Relaxation rate of a birth–death process with cooperatively repressed production

A count n = 0, 1, 2, … rises by one at rate b(n) = 100/(n² + 1) (cooperatively repressed production) and falls by one at rate d(n) = 2n + 4n²/(n² + 36) (decay + sigmoidal predation). Bound the generator's gap Δ, with no cut-off on n.

Bounds are rounded outwards (lower ones down, upper ones up), and the constant B in Hardy's inequality is rounded up. Percentages come from the printed bounds.

For any observable f, the differences f(n+1) − f(n) decay under a tridiagonal matrix whose row n is −d(n), a(n) = b(n) + d(n+1), −b(n+1). Constants drop out, so its lowest level is Δ. A positive trial vector with successive ratios v(n) gives Chen's Barta-type bound Δ ≥ inf κ(n), κ = a(n) − d(n)/v(n−1) − b(n+1)v(n).
With v = 1, κ = (2n⁸ + 8n⁷ + 160n⁶ + 940n⁵ + 4622n⁴ + 22012n³ + 31280n² + 280080n + 138816)/[(n² + 1)(n² + 2n + 2)(n² + 36)(n² + 2n + 37)], and runs 52.1, 32.3, 12.4, 6.55, 4.44, 3.50, …. Its infimum is the limit n → ∞, so Δ ≥ 2.
With v = 3/2, κ runs 27.11, 22.99, 133/15, 5.874, 5.599, 6.033, 6.675, …. Its least value is at n = 4, so Δ ≥ 5.59.

From π(n+1)/π(n) = b(n)/d(n+1), the equilibrium π runs 0.00020, 0.0094, 0.107, 0.315, 0.341, 0.172, 0.047, 0.0078, …, with median 4. Hardy's inequality gives Δ ≥ 1/(4B), where B is the largest product of a tail's probability and the resistance Σ1/(πb) between it and the median. From the unrounded π, the largest on each side are 0.431 × 0.318 for n ≤ 3 and 0.228 × 0.499 for n ≥ 5. So Δ ≥ 1/(4 × 0.138) ≥ 1.81.

To force κ ≥ x, take p(n) = b(n+1)v(n) from the pivots p(n) = a(n) − x − b(n)d(n)/p(n−1). Long values of b, d and a are shown to five digits, but used unrounded:
n | b | d | a | p at x = 6.1, rounded down | at 6.2, up
0 | 100 | 0 | 3778/37 | 96 | 96
1 | 50 | 78/37 | 54.4 | 47.2 | 47.2
2 | 20 | 4.4 | 26.8 | 18.8 | 18.8
3 | 10 | 6.8 | 250/13 | 9.51 | 9.42
4 | 100/17 | 120/13 | 17.522 | 5.71 | 5.56
5 | 50/13 | 710/61 | 232/13 | 3.9 | 3.6
6 | 100/37 | 14 | 19.009 | – | 2.3
7 | 2 | 1386/85 | 20.56 | – | 0.181
8 | 20/13 | 18.56 | 290/13 | – | −141
As p(5) ≥ (7/5)b(6), continue with v = 7/5. Then κ(6 + j) − 6.1 is at least a ratio of polynomials with no negative coefficient, so Δ ≥ 6.1. The pivot −141 shows that a finite block has a level at or below 6.2, so Δ ≤ 6.2.

The same two tests, with x optimized:
pivots kept | tail v | Δ ≥ | Δ ≤ | width over the best upper bound | seconds
2 | 14/9 | 5.60 | 52.3 | 758% | 0.4
3 | 14/9 | 5.60 | 23.8 | 295% | 0.5
5 | 3/2 | 6.03 | 8.79 | 45% | 0.6
6 | 7/5 | 6.139 | 6.99 | 14% | 0.6
8 | 9/7 | 6.16313 | 6.196 | 0.53% | 0.5
9 | 5/4 | 6.16362 | 6.1672 | 0.058% | 0.6
11 | 6/5 | 6.16367 | 6.16369 | <0.001% | 0.6

So 6.16367 ≤ Δ ≤ 6.16369, a width of under 0.001% of the upper bound. Hardy reaches 29% of that bound, and v = 3/2 reaches 91%. The test function n has ⟨b⟩/Var n ≈ 8.59/1.21, about 1.15 times that bound (uncertified).